Ising model on the body-centred tetragonal lattice, with J₁, J₂, J₅ and h

The infinite body-centred tetragonal lattice consists of the integer points (x, y, z) with all three coordinates even or all odd, with metric R² = x² + y² + 3z². Each site has a spin σ = ±1, and H = Σ J σᵢσⱼ − Σ h σᵢ, counting each pair once, with couplings labelled by symmetry class.

class | R² | example | pairs per site
1 | 4 | (0,0,0) to (2,0,0) | 2
2 | 5 | (0,0,0) to (1,1,1) | 4
5 | 13 | (0,0,0) to (3,1,1) | 8

Bound the ground-state energy per site, E₀, for (J₁, J₂, J₅, h) = (3, 2, −1, 2), (−3, −2, 1, 1), (−20, 15, −6, 18), (3, 2, 1, 24), (4, 1, −1, 12) and (4, −4, −1, 2).

With spatial averages M = ⟨σ⟩ and C = ⟨σᵢσⱼ⟩, the energy per site is E = 2J₁C₁ + 4J₂C₂ + 8J₅C₅ − hM. An inequality that holds in every state of a small cluster can be averaged over all the cluster's symmetry images. That makes it a linear constraint on these moments in any configuration, periodic or not. Below, a, b, c, … are the values on a cluster's sites, in order, and brackets give the classes of their pairs. Each step adds a constraint that the last optimum violates, and minimizes E again. The steps were picked from a wider search, with the final certificate known.

For (3, 2, −1, 2), E = −2M + 6C₁ + 8C₂ − 8C₅. Term by term, E ≥ −24 at the moments (M, C₁, C₂, C₅) = (1, −1, −1, 1).
On the pair a (0,0,0), b (1,1,1) [in class 2], L₁ = ⟨(1−a)(1−b)⟩ = 1 − 2M + C₂ ≥ 0. It was −2 at the last optimum; now linear programming gives E ≥ −22 at (0, −1, −1, 1).
On the triangle a (0,0,0), b (0,2,0), c (3,1,1) [ab in class 1; ac, bc in 5], ⟨(a+b−c)²⟩ = 3 + 2C₁ − 4C₅ ≥ 1, as the sum is odd, so L₂ = 1 + C₁ − 2C₅ ≥ 0. It was −2; now E ≥ −14 at (0, −1, −1, 0).
On (0,0,0), (2,0,0), (1,1,1) [ab in 1; ac, bc in 2], (a+b+c)² ≥ 1 gives L₃ = 1 + C₁ + 2C₂ ≥ 0. It was −2; now E ≥ −10 at (0, 1, −1, 1).
On (−2,0,0), (0,0,0), (1,1,1) [ab in 1; bc in 2; ac in 5], (b+c−a)² ≥ 1 gives L₄ = 1 − C₁ + C₂ − C₅ ≥ 0. It was −2; now E ≥ −17/2 at (1/4, 0, −1/2, 1/2).
On the tetrahedron a (0,0,0), b (0,2,0), c (1,1,1), d (3,1,1) [ab, cd in 1; ac, bc in 2; ad, bd in 5], ⟨(a+b+c−d−1)²⟩ = 5 − 4M + 4C₂ − 4C₅ ≥ 1, so L₅ = 1 − M + C₂ − C₅ ≥ 0. It was −1/4; now E ≥ −8 at (1/3, −1/3, −1/3, 1/3).
The certificate is E + 8 = 3L₂ + 3L₃ + 2L₅, in which no term is negative. From above, a search of periodic cells suggests σ = −1 only where 3x − y ≡ 0, 2 mod 8 (4-site cell). Per cell 4 of 8, 12 of 16 and 8 of 32 pairs are antiparallel, and the moments are (0, 0, −1/2, 1/2), so E₀ = −8.
Relative to the ordering energy (a uniformly random configuration’s energy minus this one’s), 8, the gap went 200%, 175%, 75%, 25%, 6.3%, 0, and dropping one constraint reopens it to 75% (L₂), 75% (L₃) or 6.3% (L₅). The simpler choice of σ = −1 only where x − y ≡ 0 mod 4 (2-site cell) has moments (0, −1, 0, 0), so the certificate's nonzero term is L₅ = 1, and it lies 2·1 = 2 above the lower bound.

For (−3, −2, 1, 1), E = −M − 6C₁ − 8C₂ + 8C₅. With L₁ to L₅, E ≥ −23 at (1, 1, 1, −1).
On (0,0,0), (3,1,1) [in class 5], L₆ = ⟨(1−a)(1−b)⟩ = 1 − 2M + C₅ ≥ 0. It was −2; now E ≥ −22 at (0, 1, 1, −1).
On the sites of L₄, (a−b+c)² ≥ 1 gives L₇ = 1 − C₁ − C₂ + C₅ ≥ 0. It was −2; now E ≥ −10 at (0, −1, 1, −1).
On the sites of L₃, (a+b−c)² ≥ 1 gives L₈ = 1 + C₁ − 2C₂ ≥ 0. It was −2; now E ≥ −26/3 at (0, −1/3, 1/3, −1).
On the sites of L₂, (a+b+c)² ≥ 1 gives L₉ = 1 + C₁ + 2C₅ ≥ 0. It was −4/3; now E ≥ −33/4 at (1/4, 0, 1/2, −1/2).
On the sites of L₅, ⟨(a+b−c+d−1)²⟩ = 5 − 4M − 4C₂ + 4C₅ ≥ 1, so L₁₀ = 1 − M − C₂ + C₅ ≥ 0. It was −1/4; now E ≥ −8 at (0, 0, 1/2, −1/2).
The certificate is E + 8 = (13/2)L₇ + (1/4)L₈ + (1/4)L₉ + L₁₀. Take σ = −1 only where x − y ≡ 0, 2 mod 8 (4-site cell). Per cell 4 of 8, 4 of 16 and 24 of 32 pairs are antiparallel, which matches the optimum, so E₀ = −8.
Relative to the ordering energy, 8, the gap went 188%, 175%, 25%, 8.3%, 3.1%, 0, and dropping one constraint reopens it to 163% (L₇), 4.2% (L₈), 4.2% (L₉) or 3.1% (L₁₀). For general couplings the multipliers are (4J₅ − 2J₁ − 2J₂ − h)/2 on L₇, (2J₁ − 6J₂ − 4J₅ − h)/4 on L₈, (2J₁ + 2J₂ + 12J₅ − h)/4 on L₉ and h on L₁₀. Varying h alone, the proof holds for 0 ≤ h ≤ 2. Above 2 the structure is beaten by σ = +1 everywhere, with moments (1, 1, 1, 1).

For (−20, 15, −6, 18), E = −18M − 40C₁ + 60C₂ − 48C₅. With L₁ to L₁₀, E ≥ −286/5 at (1/5, 1/5, −3/5, 1/5).
On the tetrahedron a (0,0,0), b (2,0,0), c (1,−1,1), d (1,1,1) [ab, cd in 1; ac, ad, bc, bd in 2], ⟨(a+b+c+d−1)²⟩ = 5 − 8M + 4C₁ + 8C₂ ≥ 1, so L₁₁ = 1 − 2M + C₁ + 2C₂ ≥ 0. It was −2/5; now E ≥ −166/3 at (1/3, 1/3, −1/3, 1/3).
The certificate is E + 166/3 = (8/3)L₁ + (134/3)L₄ + (10/3)L₅ + (14/3)L₁₁. Take σ = −1 only where y ≡ 0 mod 3 (3-site cell). Per cell 2 of 6, 8 of 12 and 8 of 24 pairs are antiparallel, which matches the optimum, so E₀ = −166/3.
Relative to the ordering energy, 166/3, the gap went 3.4%, 0, and dropping one constraint reopens it to 1.9% (L₁), 135% (L₄), 1.2% (L₅) or 3.4% (L₁₁). As C₁ = 1/3 − (2/3)L₁ − (2/3)L₄ + (2/3)L₅ + (1/3)L₁₁, any configuration within ε of E₀ has 1/3 − (1/4)ε ≤ C₁ ≤ 1/3 + (1/5)ε.

For (3, 2, 1, 24), E = −24M + 6C₁ + 8C₂ + 8C₅. With L₁ to L₁₁, E ≥ −66/5 at (2/5, −3/5, 1/5, −1/5).
On (0,0,0), (2,0,0) [in class 1], L₁₂ = ⟨(1−a)(1−b)⟩ = 1 − 2M + C₁ ≥ 0. It was −2/5; now E ≥ −38/3 at (1/3, −1/3, 0, −1/3).
On the sites of L₅, ⟨(a+b+c+d−1)²⟩ = 5 − 8M + 4C₁ + 4C₂ + 4C₅ ≥ 1, so L₁₃ = 1 − 2M + C₁ + C₂ + C₅ ≥ 0. It was −1/3; now E ≥ −12 at (1/2, 0, 0, 0).
The certificate is E + 12 = 6L₆ + 3L₁₁ + L₁₂ + 2L₁₃. Take σ = −1 only where x + y + z ≡ 0 mod 4 (4-site cell). Per cell 4 of 8, 8 of 16 and 16 of 32 pairs are antiparallel, which matches the optimum, so E₀ = −12.
Relative to the ordering energy, 12, the gap went 10%, 5.6%, 0, and dropping one constraint reopens it to 10% (L₆), 5.6% (L₁₂) or 5.6% (L₁₃). Dropping just L₁₁ costs nothing. For general couplings the multipliers are (h − 4J₁)/2 on L₆, (8J₂ + h − 4J₁ − 16J₅)/4 on L₁₁, (4J₁ − 8J₂ − 16J₅ + h)/4 on L₁₂ and (4J₁ + 16J₅ − h)/2 on L₁₃. Varying h alone, the proof holds for 20 ≤ h ≤ 28. Below 20 the structure is beaten by σ = −1 only where x ≡ 0 mod 2 (2-site cell), with moments (0, 1, −1, −1).

For (4, 1, −1, 12), E = −12M + 8C₁ + 4C₂ − 8C₅. With L₁ to L₁₃, E ≥ −10 at (1/2, 0, 0, 1/2).
The certificate is E + 10 = 2L₁ + 4L₂ + L₁₁ + 3L₁₂. Take σ = −1 only where 3x − y ≡ 0 mod 8 (4-site cell). Per cell 4 of 8, 8 of 16 and 8 of 32 pairs are antiparallel, which matches the optimum, so E₀ = −10.
Relative to the ordering energy, 10, dropping one constraint reopens the gap to 60% (L₂), 6.7% (L₁₁) or 20% (L₁₂). Dropping just L₁ costs nothing. As M = 1/2 − (1/2)L₁ + (1/4)L₁₁ − (1/4)L₁₂, any configuration within ε of E₀ has 1/2 − (1/4)ε ≤ M ≤ 1/2 + (1/4)ε.

For (4, −4, −1, 2), E = −2M + 8C₁ − 16C₂ − 8C₅. With L₁ to L₁₃, E ≥ −18 at (1, 1, 1, 1).
The certificate is E + 18 = 4L₂ + 4L₈ + 2(1 − M) + 8(1 − C₂). Take σ = +1 everywhere. Per cell 0 of 2, 0 of 4 and 0 of 8 pairs are antiparallel, which matches the optimum, so E₀ = −18.
Relative to the ordering energy, 18, dropping one constraint reopens the gap to 33% (L₈). Dropping just L₂ costs nothing. For general couplings the multipliers are −4J₅ on L₂, 2J₁ + 4J₅ on L₈, h on (1 − M) and −4J₁ − 4J₂ − 8J₅ on (1 − C₂). Varying J₂ alone, the proof holds for J₂ ≤ −2.

The searches whose results were kept took 1 s.